Magnetization steps of spins 1 on a ring of 9 with third-neighbour bonds

All 9 sites have spin s = 1. H = Σ J Sᵢ·Sⱼ over 18 bonds:
J = 4 on 1–4, 1–7, 2–5, 2–8, 3–6, 3–9, 4–7, 5–8, 6–9
J = 3 on 1–2, 1–9, 2–3, 3–4, 4–5, 5–6, 6–7, 7–8, 8–9
Bound the lowest energy E(S) of each total spin. With M the total Sᶻ, which M are provably the ground state's in H − hM?

Bounds on E(S) are rounded outwards (lower ones down, upper ones up), and the largest ε is rounded up. Gaps, steps and percentages come from the printed numbers.

The polarized state has E(9) = 9×3 + 9×4 = 63. A magnon Σ uᵢS⁻ᵢ lowers this by ε if εuᵢ = Σⱼ J sⱼ(uᵢ − uⱼ). Here Σⱼ J sⱼ is 14 on every site, which leads to ε(ε − 9)²(ε³ − 54ε² + 945ε − 5373)² = 0. The largest ε is the top root of ε³ − 54ε² + 945ε − 5373, just under 23.6382 (2-fold). With each spin split into 2s spins 1/2, magnons are bosons whose hard cores and SᶻSᶻ repulsion (J > 0) only raise the energy, so E(9 − k) ≥ 63 − 23.6382k, and ε is the saturation field.

For S = 1, split H − 4M into solvable pieces and their symmetry images, whose minima add up to a lower bound. S(A) sums the spins on the sites A, and a ⊗ b → c gives the sizes of two spins and of their sum. M′ is a piece's own M:
  1.5 S₁·S(2,9) is least at 1 ⊗ 2 → 1: 1.5×(−3) = −4.5 [9 images]
  2 S(1,4,7)² − 4M′ is least at spin 0: 2×0 − 4×0 = 0; likewise S(2,5,8)² and S(3,6,9)²
Bonds in several pieces get their full J: 2×1.5 = 3 on 1–2 (and bonds equivalent by symmetry). The pieces' fields total 4 on every site. Subtract the squares' s(s+1) terms, 36. The sum is −9×4.5 − 36 = −76.5, so at M = S, E(S) ≥ −76.5 + 4S.

A moment bound minimizes ⟨H⟩ requiring only ⟨O†O⟩ ≥ 0 for spin polynomials O of a given degree (at degree 3, scalars and vectors on connected sites), and that S² acts as S(S+1) in the moments used. From degree 2 it also uses two facts about a sector's lowest state: ⟨[H, Sᵢ·Sⱼ×Sₖ]⟩ = 0, and ⟨[O, [H, O]]⟩ ≥ 0 for O = Σ c Sᵢ·Sⱼ. At S = 1 the sizes are 4 (<0.1 s), 54 (<0.1 s) and 388 (0.7 s) moments. Certified bounds on E(S), with the pieces retuned for each S:
S | multiplets | magnons ≥ | pieces ≥ | degree 1 ≥ | degree 2 ≥ | degree 3 ≥ | trial ≤
8 | 8 | 39.36 | 39.00 | 7.80 | 38.43 | 39.36 | 39.37
7 | 36 | 15.72 | 15.00 | −13.21 | 16.62 | 17.66 | 18.19
6 | 111 | −7.92 | −9.00 | −31.59 | −2.51 | −1.29 | −0.48
5 | 258 | −31.56 | −27.00 | −47.35 | −18.93 | −17.58 | −16.61
4 | 468 | −55.20 | −43.00 | −60.48 | −32.64 | −31.21 | −30.17
3 | 672 | −78.83 | −57.00 | −70.99 | −43.62 | −42.16 | −41.15
2 | 750 | −102.47 | −67.00 | −78.87 | −51.86 | −50.40 | −49.53
1 | 603 | −126.11 | −72.50 | −84.12 | −57.29 | −55.86 | −55.31
0 | 232 | −149.75 | −76.50 | −86.75 | −59.92 | −58.51 | −58.48

Relative to the spectrum's width, about 63 + 58.48 = 121.48, the worst gaps to the trial energies are 75% for magnons (at S = 0), 15% for pieces (at S = 0), 26% for degree 1 (at S = 8), 2.0% for degree 2 (at S = 3) and 0.86% for degree 3 (at S = 4).

M = S is lowest wherever its trial energy − hS is below the lower bound − hS′ of every other spin S′. That proves these steps below saturation:
  M = 0 between h = 0 and −55.86 + 58.48 = 2.62
  M = 1 between h = −55.31 + 58.51 = 3.2 and −50.4 + 55.31 = 4.91
  M = 2 between h = −49.53 + 55.86 = 6.33 and −42.16 + 49.53 = 7.37
  M = 3 between h = −41.15 + 50.4 = 9.25 and −31.21 + 41.15 = 9.94
  M = 4 between h = −30.17 + 42.16 = 11.99 and −17.58 + 30.17 = 12.59
  M = 5 between h = −16.61 + 31.21 = 14.6 and −1.29 + 16.61 = 15.32
  M = 6 between h = −0.48 + 17.58 = 17.1 and 17.66 + 0.48 = 18.14
  M = 7 between h = 18.19 + 1.29 = 19.48 and 39.36 − 18.19 = 21.17
  M = 8 between h = 39.37 − 17.66 = 21.71 and 63 − 39.37 = 23.63
The widest of these, at M = 0, spans 11% of the saturation field.